Lower bounds from spin-reflection positivity for a complete bipartite graph of 4 and 5 sites in the Hubbard model

The nine sites have one orbital each, and the 20 bonds are 4–5, 1–5, 1–6, 1–7, 1–8, 1–9, 2–5, 2–6, 2–7, 2–8, 2–9, 3–5, 3–6, 3–7, 3–8, 3–9, 4–6, 4–7, 4–8 and 4–9. The Hamiltonian is H = −t Σ hᵢⱼ + U Σ nᵢ↑nᵢ↓, where hᵢⱼ = Σσ (c†ᵢσ cⱼσ + h.c.) hops along a bond. Here t = 1 and U = 3, so energies are in units of t.

E(M) is the lowest energy of this finite lattice model with nine electrons and Sᶻ = M, that is, with total spin at least M. We certify these energies and the spin gap.

Bounds are rounded outwards (lower ones down, upper ones up), unless marked ≈. Differences and percentages come from the printed numbers.

Sites 5, 6, 7, 8 and 9 form one sublattice, against four in the other, and we start from half the difference, M = 1/2. Exchange particles and holes for the down spins, with a sign on one sublattice. A state becomes a 126×126 matrix W, indexed by the occupations a of five up electrons and b of five down holes. H acts as L(W) = TW + WT + D∘W, where T is the spinless hopping, ∘ multiplies entries, and D(a, b) = 15 − 3a·b. The cross term is minus a Gram matrix.

Replacing a Hermitian W by |W| can't raise that term and changes no other, so some lowest state has W₀ ⪰ 0 (Lieb). If W ≻ 0 and L(W) ⪰ eW, then E(1/2) tr(W₀W) = tr(W₀L(W)) ≥ e tr(W₀W). This matrix form of Barta's bound needs only 126×126 factorizations for 15,876 amplitudes. The one-electron levels are ±4.472 and 0 (seven times). W = 1 has L(W) = 2T, so the lowest five give e ≈ 2×(−4.472) = −8.944. The best determinant found gives −6.60193 and a converged Lanczos vector −6.71432. Errors below are measured from the latter, as shares of the correlation energy between the two, 0.11239.

The matrix exp(−βT) is a projected spin-density-wave state, and multiplying its entries by exp(−gD), a Gutzwiller factor, keeps it positive. With tr W² = 1 and δ = 10⁻⁷ added to the diagonal, the largest e and the Rayleigh quotient bracket E(1/2) (a dash is below −100):

β | g = 0 | g = 0.05 | g = 0.1 | g = 0.2 | g = 0.3
0.3 | [−8.0, −6.51] | [−7.22, −6.26] | [−7.37, −5.89] | [−7.9, −4.9] | [−8.2, −3.9]
0.5 | [−42, −6.615] | [−8.3, −6.674] | [−7.08, −6.55] | [−7.8, −5.91] | [−8.3, −4.9]
0.7 | [–, −6.45] | [−12.2, −6.658] | [−6.97, −6.668] | [−7.9, −6.20] | [−8.4, −5.3]
1.5 | [–, −6.28] | [−19, −6.58] | [−8.5, −6.684] | [−8.1, −6.35] | [−8.6, −5.5]
3 | [–, −6.28] | [−19, −6.58] | [−8.6, −6.684] | [−8.1, −6.36] | [−8.6, −5.5]
10 | [–, −6.28] | [−19, −6.58] | [−8.6, −6.684] | [−8.1, −6.36] | [−8.6, −5.5]

The best lower bound here, at β = 0.7 and g = 0.1, errs by 227%, and the best upper bound, at β = 1.5 and g = 0.1, by 27%. Lanczos vectors grown from W = 1 needn't be positive, so δ is tuned for their lower bounds.

steps | least eigenvalue of W | δ | E(1/2) ≥ | error | E(1/2) ≤ | error
4 | 0.005 | 0.01 | −7.00 | 254% | −6.688 | 23%
8 | 0.005 | 0.003 | −6.88 | 147% | −6.7069 | 6.6%
12 | 0.005 | 0.001 | −6.754 | 35% | −6.7118 | 2.2%

After 16 Lanczos steps, W's eigenvalues begin 0.628, 0.156, 0.156, 0.156 and 0.156. With δ = 10⁻⁷ it proves −6.71433 ≤ E(1/2) ≤ −6.71432, in 0.02 s. Other sectors go the same way.

M | size of W | free electrons | E(M) ≥ | E(M) ≤ | E(M) − E(M − 1)
1/2 | 126 | −8.944 | −6.7144 | −6.7143 | –
3/2 | 84 | −8.944 | −6.6562 | −6.6561 | [0.0581, 0.0583]
5/2 | 36 | −8.944 | −6.5551 | −6.5550 | [0.1010, 0.1012]
7/2 | 9 | −8.944 | −6.4039 | −6.4038 | [0.1511, 0.1513]
9/2 | 1 | 0.000 | 0.0000 | 0.0000 | [6.4038, 6.4039]

So the ground state is a doublet, and the lowest state of higher spin is 0.0581 to 0.0583 above it, against 0.000 for free electrons.